Second-order bounds on the dipole moment μ_z of triplet AsBr

AsBr has a bond of 2.32 Å, with z pointing from As to Br. Ĥ is the Coulomb Hamiltonian of 12 electrons (56 more are frozen) in 8 orbitals: 13σ² 14σ² 15σ² 7π⁴ 8π² of Hartree–Fock (ROHF) in cc-pVTZ, and the virtual combination closest to the STO-3G space. Its rounded integrals define a finite-basis problem, not the continuum one. Energies are in Eh, with totals counted from E(ROHF) = −4806.726 Eh. The spin-averaged Fock levels are 13σ −1.019 (88% on Br), 14σ −0.725 (79% on As), 15σ −0.453 (57% on Br), 7π −0.439 (96% on Br), 8π −0.164 (96% on As) and 16σ 0.172 (66% on As). Percentages are uncertified weights of orbitals on atoms and, below, of vectors in excitations i → a of the ROHF determinant (only the largest are listed).

ψ is the lowest of 96 ³A₂ states (in C₂v), and A is the dipole moment μ_z, Σqz over all charges q, about the centre of nuclear charge (in D). Operators are projected on these states. Enclose ⟨A⟩ in ψ with a width quadratic in the error of the trial states φ: Ritz vectors in the Hartree–Fock determinant's Krylov spaces. A sharp floor under the second level may be used. Bounds are rounded outwards. Widths are taken from the printed bounds; other table entries, intermediate steps and diagnostics use unrounded values.

As exceptions, shares of the width and ratios quoted in the text come from the printed numbers. The bound s on the sine of φ's angle to ψ is rounded up.

The one-electron matrix of A has the rounded eigenvalues −8.07, −5.25 (×2), −2.81, 2.97, 5.83 (×2), 8.78, and the frozen electrons add 9.16. Filling the unrounded ones from either end with 7 up spins and 5 down spins gives A₋ = −16.1 ≤ A ≤ A₊ = 39.9. The second ³A₂ level (89% 7π → 8π), rounded down, is β = 0.184. A verified Cholesky factorization of Ĥ − β plus a rank-one term proves that only ψ lies below it (this step needs the whole matrix, and is not timed below). Let E and a be the means in φ, r = (Ĥ − E)φ, σ = ‖r‖ and f = (A − a)φ. By Temple and Eckart, the sine of φ's angle to ψ is at most s = σ/√(σ² + (β − E)²).

For x ⊥ φ, subtracting [Ĥ, |x⟩⟨φ| − |φ⟩⟨x|] from A leaves ⟨A⟩ unchanged since ψ is an eigenstate (the hypervirial theorem). In φ, the mean becomes a′ = a − 2⟨r, x⟩ and the spread ρ = ‖f − Kx‖, where K is Ĥ − E projected off φ. Splitting ψ along and across φ then puts ⟨A⟩ between a′ ∓ 2sρ + s²(A∓ − a′ ∓ 2σ‖x‖), and solving Kx ≈ f removes the term linear in s.

Krylov 6 has E = −0.0190 and σ = 0.008880, so s = 0.008880/√(0.008880² + 0.2030²) ≈ 0.0438. It has a = −1.194, ‖f‖ = 6.867 and ⟨r, f⟩ = −0.00371. On f, K has mean 0.44036 and root mean square 0.44873, so the best multiple is x = (0.44036/0.44873²) f = 2.19 f, with ρ = 6.867×√(1 − (0.44036/0.44873)²) ≈ 1.32. With x minimizing ρ among m vectors f, Kf, …:
m | ms | ρ | ‖x‖ | a′ | 2sρ | lower | upper
0 | – | 6.87 | 0 | −1.194 | 0.600 | −1.9 | −0.5
1 | 0.4 | 1.32 | 15.0 | −1.177 | 0.115 | −1.33 | −0.98
2 | 1 | 0.925 | 15.5 | −1.172 | 0.0808 | −1.29 | −1.01
4 | 2 | 0.451 | 16.1 | −1.168 | 0.0394 | −1.24 | −1.04
8 | 3 | 0.0333 | 16.7 | −1.156 | 0.00291 | −1.19 | −1.07
16 | 4 | 7.17×10⁻⁵ | 16.7 | −1.156 | 6.27×10⁻⁶ | −1.19 | −1.07

At m = 8 the bounds are −1.156 − 0.00291 − 0.00191×(14.94 + 0.30) and −1.156 + 0.00291 + 0.00191×(41.06 + 0.30). The two terms in ρ are then 4.8% of the width, against 86% at m = 0. The last x is 61% 15σ → 16σ and 32% 7π → 8π, and its largest contributions to a′ − a are 0.053 (7π → 8π) and −0.018 (15σ → 16σ).

Diagonalization gives −1.15450, from which these errors are counted. Each row uses the first m within 15% of its best width, and the last column divides its width by 0.490, the distance from ROHF's −1.645 to the uncertified true −1.155 (A₋ or A₊ marks a bound no better than that):
φ | dimension | σ | s | error of a | of the last a′ | width at m = 0 | m used | lower | upper | relative width
ROHF | 1 | 0.133 | 0.586 | −0.49 | −0.017 | 38 | 2 | −10 | 16 | 53
Krylov 2 | 2 | 0.0548 | 0.265 | −0.42 | −0.0075 | 13 | 4 | −2.7 | 2.1 | 9.8
Krylov 4 | 4 | 0.0170 | 0.0836 | −0.20 | −0.0062 | 2.8 | 8 | −1.28 | −0.86 | 0.86
Krylov 6 | 6 | 0.00888 | 0.0438 | −0.039 | −0.0015 | 1.4 | 8 | −1.19 | −1.07 | 0.24
Krylov 8 | 8 | 0.00267 | 0.0132 | 0.014 | −0.00015 | 0.38 | 16 | −1.1573 | −1.1475 | 0.020
Krylov 12 | 12 | 0.000288 | 0.00142 | −0.0035 | −7.9×10⁻⁷ | 0.040 | 16 | −1.15454 | −1.15441 | 0.00027

From Krylov 2 to Krylov 12, s falls 190-fold, the plain width 320-fold and the corrected one 37000-fold. The ROHF value, −1.645498, is first excluded by Krylov 4, and Krylov 12 proves that correlation in this space raises ⟨A⟩ by 0.49095 to 0.49109 D. ⟨A⟩ is negative, as Krylov 4 is the first to prove, so that the Br end is the negative one. Of the uncertified shift, 0.490, changes of occupation (chiefly 14σ −0.006, 15σ −0.028, 7π −0.010, 8π +0.009 and 16σ +0.036) supply 0.163. The other 0.327 is off-diagonal, A_pq times the density matrix, with its largest terms from 7π–8π (4×2.11×0.0284 ≈ 0.24), 15σ–16σ (2×4.99×0.00800 ≈ 0.080) and 14σ–15σ (2×5.18×0.00348 ≈ 0.036).

Changing As–Br from 2.32 Å, with new orbitals, Krylov 12 gives:
As–Br | ROHF | range | s | m | ρ | a′ | lower | upper
2.00 Å | 0.16 | [−14.3, 35.7] | 0.00034 | 16 | 1.2×10⁻⁵ | 0.4808189 | 0.4808172 | 0.4808229
2.70 Å | −3.73 | [−18, 45] | 0.0029 | 16 | 0.00047 | −2.76708 | −2.76721 | −2.76668
3.10 Å | −5.8 | [−19.8, 50.6] | 0.014 | 16 | 0.0049 | −3.630 | −3.633 | −3.619
3.70 Å | −8.63 | [−22.5, 59.2] | 0.056 | 16 | 0.0087 | −2.92 | −2.99 | −2.72

So ⟨A⟩ is lower at 3.10 Å than at any other value shown, and it has opposite signs at 2.00 Å and 2.32 Å.